Density-matrix conditions for a nine-site piece of the square lattice in the attractive Hubbard model

The sites, with one orbital each, lie on a square grid:

     1   2
 3   4   5
     6   7   8
         9

The 10 nearest-neighbour bonds are 1–2, 3–4–5, 6–7–8, 1–4, 2–5, 4–6, 5–7 and 7–9. The Hamiltonian is H = −t Σ hᵢⱼ + U Σ nᵢ↑nᵢ↓, where hᵢⱼ = Σσ (c†ᵢσ cⱼσ + h.c.) hops along a bond. Here t = 1 and U = −6, so energies are in units of t.

We bound E₀, the lowest energy of this finite lattice model with five electrons and any spin, by minimizing ⟨H⟩ under conditions that every two-electron density matrix obeys. The dual solutions are verified in interval arithmetic.

Bounds are rounded outwards (lower ones down, upper ones up). Gaps, gains and their percentages come from the printed numbers.

The one-electron levels are ±2.633, ±1.524, ±0.863 and 0 (three times), so five free electrons leave an open shell, with one in the orbital at −0.863. The best determinant found gives E₀ ≤ −15.939 and a Lanczos vector of spin 1/2 over 3024 determinants gives E₀ ≤ −16.796, a correlation energy of 0.857.

Averaged over spin rotations and the symmetry (8↔9), the one- and two-electron density matrices have 1218 distinct entries, which fix ⟨H⟩ and are tied by ⟨Σnᵢ⟩ = 5 and ⟨c†c(Σnᵢ − 5)⟩ = 0. Condition D asks for ⟨A†A⟩ ≥ 0 for every combination A of products cc, which gives blocks of 45 singlet and 36 triplet pairs. Alone, it lets all 10 electron pairs take the ground state of two electrons with the one-body terms divided by 4. That energy is at least −6.1213 for a singlet and −1.0393 for a triplet, so E₀ ≥ 10×(−6.1213) = −61.2130.

Q does the same for c†c†, and G for c†c less a constant, with 81 charge and 81 spin operators. T1 and T2 ask for ⟨A†A + AA†⟩ ≥ 0 with A made of ccc or of c†cc, in which three-electron terms cancel. Here their terms lie on at most two sites or on one of the 18 connected triples. Symmetry splits the blocks further.

conditions | largest block | seconds | E₀ ≥ | gap/correlation energy
DQ | 37 | 0.9 | −61.085 | 5168%
DG | 65 | 1.4 | −18.633 | 214%
DQG | 65 | 1.7 | −18.624 | 213%
DQG + T1 | 88 | 2.7 | −18.611 | 212%
DQG + T2 terms within a bond | 65 | 2.3 | −18.624 | 213%
DQG + T2 terms on any two sites | 179 | 4.0 | −18.499 | 199%
DQG + T1 + T2 | 272 | 8.7 | −18.439 | 192%
DQG at Sᶻ = ½, without the spin average | 129 | 27 | −17.251 | 53%

The optima found violate the missing conditions by these lowest eigenvalues, for A with a unit vector of coefficients over distinct products of spin orbitals.

optimum | Q (singlet, triplet) | G (charge, spin) | T1 (spin ½, 3/2) | T2 (spin ½, 3/2)
D | −0.61, −0.61 | −2.4, −2.7 | −1.1, −1.0 | −2.7, −2.7
DQ | imposed | −1.4, −1.6 | −0.35, −0.26 | −1.6, −1.6
DG | −0.064, ≥ 0 | imposed | −0.049, ≥ 0 | −0.073, −0.040
DQG | imposed | imposed | −0.028, ≥ 0 | −0.070, −0.045
DQG + T1 | imposed | imposed | imposed | −0.053, −0.037

A most violated T2 operator at the DQG optimum has 4%, 70% and 26% of its weight on one, two and three sites. Of the 0.185 that T1 and T2 gain together, T1 alone brings 7% and T2 within bonds 0%. Taking one block out of DQG lowers its unrounded bound by 42.107 for G's spin block, 0.041 for G's charge block, 0.032 for D's singlets, 0.010 for D's triplets and 0.009 for Q's singlets, and by under 0.001 for Q's triplets. Some of the uncertified optimal moments compare with the symmetry-averaged trial state's as follows.

moment | DQ | DQG | all five | trial state
⟨n₁⟩ | 0.643 | 0.496 | 0.473 | 0.555
⟨n₂⟩ | 0.666 | 0.670 | 0.740 | 0.670
⟨n₃⟩ | 0.214 | 0.218 | 0.226 | 0.238
⟨n₄⟩ | 0.831 | 1.078 | 1.113 | 1.017
⟨n₅⟩ | 0.744 | 0.469 | 0.454 | 0.437
⟨n₁↑n₁↓⟩ | 1.269 | 0.201 | 0.189 | 0.178
⟨n₂↑n₂↓⟩ | 1.316 | 0.295 | 0.328 | 0.207
⟨n₃↑n₃↓⟩ | 0.423 | 0.086 | 0.088 | 0.059
⟨n₄↑n₄↓⟩ | 1.629 | 0.463 | 0.477 | 0.334
⟨n₅↑n₅↓⟩ | 1.462 | 0.180 | 0.167 | 0.113
⟨h₁₂⟩ | 0.209 | 0.593 | 0.590 | 0.806
⟨h₁₄⟩ | 0.227 | 0.704 | 0.658 | 0.707
⟨h₂₅⟩ | 0.221 | 0.515 | 0.540 | 0.638
⟨h₃₄⟩ | 0.153 | 0.585 | 0.612 | 0.698
⟨h₄₅⟩ | 0.235 | 0.589 | 0.554 | 0.594
⟨S₁·S₂⟩ | −0.012 | −0.028 | −0.029 | −0.030
⟨S₁·S₄⟩ | −0.013 | −0.031 | −0.031 | −0.023
⟨S₂·S₅⟩ | −0.013 | −0.022 | −0.025 | −0.020
⟨S₃·S₄⟩ | −0.009 | −0.027 | −0.030 | −0.023
natural occupation 2 | 0.864 | 1.541 | 1.493 | 1.651
natural occupation 3 | 0.754 | 0.789 | 0.886 | 0.909
natural occupation 4 | 0.647 | 0.264 | 0.273 | 0.182

As U varies, the first three rungs give these lower bounds.

U | best determinant | trial spin | E₀ ≤ | DQ | DG | DQG | last gap/correlation energy
−4 | −12.978 | 1/2 | −13.658 | −41.522 | −14.683 | −14.663 | 148%
1 | −8.446 | 1/2 | −8.511 | −8.667 | −8.536 | −8.532 | 32%
2 | −7.750 | 1/2 | −8.000 | −8.400 | −8.075 | −8.064 | 26%
4 | −6.511 | 1/2 | −7.311 | −8.135 | −7.506 | −7.480 | 21%
8 | −5.300 | 1/2 | −6.636 | −7.932 | −7.009 | −6.962 | 24%
16 | −5.020 | 1/2 | −6.158 | −7.806 | −6.691 | −6.625 | 41%